Which of these steps are valid? Checking proposed lower bounds for the ¹D energy of Co²³⁺

In Co²³⁺, N = 4 electrons move around a fixed nucleus of charge Z = 27. In atomic units their nonrelativistic Hamiltonian is H = Σ h_i + Σ 1/r_ij, with h = −½∇² − Z/r and the second sum over the 6 pairs. We bound E, the lowest energy with total spin S = 0, orbital angular momentum L = 2 and even parity, in the continuum and not just in a basis set. H conserves those and the z components of S and L, so we fix them all. States and levels of H always mean those of this sector. Working is shown rounded, but the final bounds have been verified in interval arithmetic from the exact integrals. Bounds on E are rounded outwards, and other bounds may be too. Some working uses unrounded values, so its last digits may not match, and a number printed as zero may only be small.

Shells and pairs
The levels of h are −Z²/2n², which is −364.5 for the K shell (1s) and −91.125 for the L shell (2s and 2p). Call everything orthogonal to them external, or X. There h ≥ −Z²/18 = −40.5. The lowest occupation of the shells is K²L², with a one-electron energy of −(5/4)Z² = −911.25. Its only ¹D term comes from the configuration 1s² 2p². Call it Φ. Here are the hydrogenic pair states, with the mean number of pairs that Φ has in each.
pair | number | ⟨r₁₂⟩ | ⟨1/r₁₂⟩
1s² ¹S | 1 | 0.08102 | 16.88
1s2s ¹S | 0 | 0.2285 | 6.259
1s2s ³S | 0 | 0.2319 | 5.074
1s2p ¹P° | 1 | 0.1892 | 7.016
1s2p ³P° | 3 | 0.1993 | 6.095
2p² ¹D | 1 | 0.2616 | 4.999

The upper bound
Summed over the pairs, the repulsion is 16.88 + 7.016 + 3·6.095 + 4.999 = 47.2, so the hydrogenic state has the energy −864.1. With Z − q in place of Z in its orbitals, it has −(5/4)(Z² − q²) + 1.747(Z − q). That is least at q = 0.699, and gives E ≤ −864.6. Hydrogenic orbitals with the separate charges 26.6 for 1s and 25 for 2p give E ≤ −865.2.

A valid lower bound to start from
Bazley's inequality says that 1/r₁₂ ≥ Π(Π r₁₂ Π)⁻¹Π for any projector Π on pair states. For each pair we may choose Π according to where the other electrons are, since that commutes with everything that acts on the pair. Take Π to project on the KK, KL or LL pair states, whichever makes the number of K electrons 2. The resulting Hamiltonian conserves the occupation of the shells. With two K electrons, each pair within the K and L shells keeps a repulsion of 1/⟨r₁₂⟩. All other pairs keep nothing.

Φ keeps a repulsion of 12.34 + 5.286 + 3·5.017 + 3.822 = 36.5, which gives an energy of −874.7. Each other occupation that occurs in the sector has a floor under its energy.
occupation | one-electron energy ≥ | lowest term | repulsion kept | floor
K²LX | −860.6 | 1s² 2s ²S | 21.0 | −839.6
K²X² | −810.0 | 1s² ¹S | 12.3 | −797.7
Of the remaining occupations that symmetry doesn't rule out, KL³ has the lowest floor, −637.9.
So −874.8 ≤ E ≤ −865.2. Here, as exercises, are some proposals for other steps that a proof might take. We set them knowing the answers, and any of them may be wrong on purpose. An operator inequality has to hold in every state, so one test function can refute it, but only an argument can confirm it.

Proposal 1
Turn a pair term into a one-electron term. If there are n 2p electrons, the number of pairs among them is at least 2n − 3.
Check: There are n(n − 1)/2 pairs. In Φ that is 1, against 1. Completing the square for any real n would need the constant 2.5²/2 = 3.125. But n is a whole number, and 2n − n(n − 1)/2 is then at most 3, which it reaches at n = 2. So the step is valid.

Proposal 2
Replace the repulsion by a simpler function, with 1/r₁₂ ≥ 6.8 − 51r₁₂².
Check: The function 1/r + 51r² is least where r³ = 1/(2·51), or r = 0.214, and there it is 3/2r = 7.01. That has to be at least 6.8, so the step is valid. Summed over the pairs of Φ, the right side has the mean 6·6.8 − 51·0.275 = 26.8, against the 36.5 that Bazley's inequality keeps.

Proposal 3
For the pair state ψ = 1s² ¹S, use 1/r₁₂ ≥ w|ψ⟩⟨ψ| with w = ⟨r₁₂⟩/⟨r₁₂²⟩.
Check: Here w = 0.08102/0.008230 = 9.84. The sharpest test is the function f = r₁₂ψ, for which the left side is ⟨f|1/r₁₂|f⟩ = ⟨r₁₂⟩ = 0.0810 and the right side is w⟨r₁₂⟩² = 0.0646. So the step is valid, and follows from Bazley's inequality, which keeps 1/0.08102 = 12.3.

Proposal 4
Raise the floor under external p electrons. Count the p orbitals χ with radial part r² exp(−11r) along with the K and L shells. Then every p orbital orthogonal to all of these has ⟨h⟩ ≥ −27.1.
Check: Made orthogonal to 2p, χ has the weight 0.865 in 3p, at −40.5, and 0.059 in 4p, at −22.8. The combination of those two that is orthogonal to χ has ⟨h⟩ = −(0.059·40.5 + 0.865·22.8)/0.924 = −23.9. In the other direction, an orbital orthogonal to χ has a weight of at most 1 − 0.865 in 3p, and the rest is at −22.8 or above. So ⟨h⟩ ≥ −25.2 is valid, and so is the step.

Proposal 5
Give both ψ = 1s2p ¹P° and the excited pair ψ′ = 1s3p ¹P° some repulsion, with 1/r₁₂ ≥ 4.94|ψ⟩⟨ψ| + 1.5|ψ′⟩⟨ψ′|.
Check: The mean distances are 0.1892 and 0.4660, whose inverses are 5.29 and 2.15, so each term would be valid alone. But the two states have the same symmetry, and r₁₂ has an element of size 0.0656 between them. The sum is valid exactly if the 2 × 2 matrix of r₁₂ is at most diag(1/4.94, 1/1.5). The diagonal margins are 0.0132 and 0.201, and their geometric mean, 0.0515, has to be at least that element. So the step is false. The second coefficient would have to come down to 1/(0.4660 + 0.0656²/0.0132) = 1.26.

Proposal 6
The same floors, taken over all terms, show that the ground-state energy of Co²⁴⁺ is at least −799.2. One more electron has h ≥ −364.5, and its repulsion is positive, so E ≥ −1163.7.
Check: For each position of the last electron, the state is antisymmetric in the other three, so their bound applies. So the step is valid. But it forgets the Pauli principle between the last electron and the others, and puts it in the full K shell, which costs (3/8)Z² = 273.375.

Proposal 7
Use the screened 2p orbitals of charge 25, with projector p, in place of the hydrogenic ones. For l = 1, bound the one-electron operator by h ≥ −91.55p − 66(1 − p).
Check: In the screened orbital itself ⟨h⟩ = −90.62, so no harm shows there. But h couples it to other orbitals. Its squared overlap with the true 2p is [4·25·27/52²]⁵ = 0.99263. In the true orbital the left side is −91.12, and the right side is −91.55·0.99263 − 66·0.00737 = −91.36. To find a valid coefficient, note that h + 66 has one negative level with l = 1, and that the next level of h is −40.50. So the mean of its inverse in the screened orbital is at most G = −0.99263/25.12 + 0.00737/25.50 = −0.03922. Since that is negative, h + 66 ≥ p/G. Any coefficient of p up to −66 + 1/G = −91.50 is therefore valid, and so is the step.

Proposal 8
Remove the angles, with 1/r₁₂ ≥ 0.75/√(r₁² + r₂²).
Check: The mean of 1/r₁₂ over directions is 1/max(r₁, r₂), which has the sum 48.0 in Φ. But the inequality has to hold in every direction. With the electrons on opposite sides at the same radius r, it needs 1/2r ≥ 0.75/(√2 r). So the step is false. The coefficient can be at most 1/√2.